Certifying the spin gap of a C₁₂H₁₂ hydrocarbon with one hexagon in the extended Hubbard model

The molecule is C₁₂H₁₂, with the SMILES C=CC=CC=C1C=CC(=C)C=C1. Its 12 carbons, numbered in that order, have one π orbital each, and the 12 bonds are 1–2–…–10, 11–12, 6–12 and 9–11. The Hamiltonian is H = −t Σ hᵢⱼ + U Σ nᵢ↑nᵢ↓ + V Σ (nᵢ − 1)(nⱼ − 1), where hᵢⱼ = Σσ (c†ᵢσ cⱼσ + h.c.) hops along a bond. Here t = 1, U = 3 and V = 1 on the bonds, so energies are in units of t.

For 12 π electrons in this finite lattice model, E(S) is the lowest energy with total spin S. Which spin lies lowest, and by how much?

Bounds are rounded outwards (lower ones down, upper ones up). Gaps and ratios come from the rounded numbers.

The Hückel levels are ±2.207, ±1.785, ±1.457, ±1, ±0.884 and ±0.197, so 12 free electrons close a shell below a gap of 0.394. Atom by atom, the frontier orbitals are (0.40, 0.08, −0.39, −0.16, 0.36, 0.23, −0.16, −0.26, 0.11, 0.53, −0.26, −0.16) at −0.197 and (0.40, −0.08, −0.39, 0.16, 0.36, −0.23, −0.16, 0.26, 0.11, −0.53, 0.26, −0.16) at 0.197. Atoms 1, 3, 5, 7, 9 and 12 form one sublattice, against six in the other, so Ovchinnikov's rule suggests S = 0. The table has the first four of the seven possible spins.

S | multiplets | free electrons | E(S) ≤ (Lanczos vector)
0 | 226,512 | −15.06 | −9.831
1 | 382,239 | −14.67 | −9.616
2 | 196,625 | −12.90 | −8.364
3 | 44,044 | −10.90 | −7.004

The trial states suggest Δ = E(1) − E(0) ≈ 0.215, but a positive lower bound on Δ needs a lower bound on E(1) above −9.831. We minimize ⟨H⟩ over moments for which ⟨A†B⟩ is a positive semidefinite matrix, and verify the dual solution in interval arithmetic. The sector enters as ⟨A†Z⟩ = 0 for Z = Σnᵢ − 12 and the total Sᶻ − S and S⁺, which annihilate a multiplet's top state. Moments are averaged over particle–hole conjugation and the symmetry (7↔12, 8↔11). Rung 0 draws A and B from 1, cᵢσ, nᵢ, nᵢ↑nᵢ↓, cᵢ↑cᵢ↓ and the spins Sᵢ, and each later rung adds a family, all together with adjoints, spin-rotated images and i ↔ j.

rung | added | moments | seconds | E(0) ≥ | E(1) ≥ | Δ ≥ | Δ ≤
0 | – | 228 and 402 | 0.3 | −15.060 | −14.666 | −4.835 | 5.444
1 | nᵢ↓cᵢ↑ on the 12 atoms | 296 and 544 | 0.4 | −12.698 | −12.361 | −2.530 | 3.082
2 | c†ᵢσ cⱼσ′ and cᵢσ cⱼσ′ on the 12 bonds | 596 and 1262 | 2.5 | −10.654 | −10.275 | −0.444 | 1.038
3 | Sᶻᵢcⱼ↑ + S⁻ᵢcⱼ↓ on the 12 bonds | 815 and 1703 | 4.6 | −10.410 | −10.135 | −0.304 | 0.794
4 | nᵢcⱼ↑ on the 12 bonds | 1160 and 2404 | 11 | −10.233 | −9.960 | −0.129 | 0.617
5 | c†ⱼ↓cᵢ↑cᵢ↓ on the 12 bonds | 1631 and 3357 | 22 | −10.157 | −9.878 | −0.047 | 0.541

No rung proves Δ > 0: the last leaves 0.262 between the bounds on E(1), which is 1.2 times the expected gap. The differences of each rung's two lower bounds, 0.337, 0.379, 0.275, 0.273 and 0.279 from rung 1 on, are only estimates. At rung 3, a rotation-invariant mixture with only ⟨S²⟩ ≥ 2 has 815 moments and gives E(1) ≥ −10.409, a loss of 0.274. Keeping Sᶻ = 1 but dropping the condition on S⁺ gives −10.136, a loss of 0.001.

Some uncertified moments at rung 5, beside the symmetry-averaged trial states', are:

moment | S = 0, optimum | S = 0, trial | S = 1, optimum | S = 1, trial
⟨Sᶻ₁⟩ | 0.000 | 0.000 | 0.200 | 0.216
⟨Sᶻ₂⟩ | 0.000 | 0.000 | −0.041 | −0.070
⟨Sᶻ₃⟩ | 0.000 | 0.000 | 0.171 | 0.212
⟨Sᶻ₄⟩ | 0.000 | 0.000 | −0.013 | −0.045
⟨Sᶻ₅⟩ | 0.000 | 0.000 | 0.133 | 0.161
⟨Sᶻ₆⟩ | 0.000 | 0.000 | 0.040 | 0.041
⟨Sᶻ₇⟩ | 0.000 | 0.000 | 0.024 | −0.001
⟨Sᶻ₈⟩ | 0.000 | 0.000 | 0.076 | 0.080
⟨h₁₂⟩ | 1.472 | 1.564 | 1.377 | 1.422
⟨h₂₃⟩ | 0.987 | 0.891 | 1.071 | 1.054
⟨h₃₄⟩ | 1.268 | 1.341 | 1.089 | 1.042
⟨h₄₅⟩ | 1.152 | 1.069 | 1.308 | 1.374
⟨h₅₆⟩ | 1.097 | 1.137 | 0.859 | 0.735
⟨h₆₇⟩ | 0.967 | 0.936 | 1.077 | 1.131
⟨h₇₈⟩ | 1.422 | 1.463 | 1.279 | 1.296
⟨h₈₉⟩ | 0.932 | 0.892 | 1.046 | 1.067
electrons per orbital at −0.884 | 1.851 | 1.865 | 1.814 | 1.858
electrons per orbital at −0.197 | 1.460 | 1.603 | 1.079 | 1.015
electrons per orbital at 0.197 | 0.540 | 0.397 | 0.921 | 0.985
electrons per orbital at 0.884 | 0.149 | 0.135 | 0.186 | 0.142

For other values of V the first rungs give these lower bounds on Δ.

V | E(0) ≤ | E(1) ≤ | difference | rung 1 | rung 2 | rung 3 | rung 4
0 | −8.258 | −8.086 | 0.172 | −0.583 | −0.505 | −0.139 | −0.107
0.375 | −8.781 | −8.595 | 0.186 | −1.178 | −0.463 | −0.184 | −0.089
0.75 | −9.378 | −9.177 | 0.201 | −1.928 | −0.446 | −0.244 | −0.108
1.5 | −10.943 | −10.682 | 0.261 | −4.002 | −0.531 | −0.500 | −0.231
3 | −21.659 | −18.773 | 2.886 | −4.594 | 1.089 | 1.089 | 1.670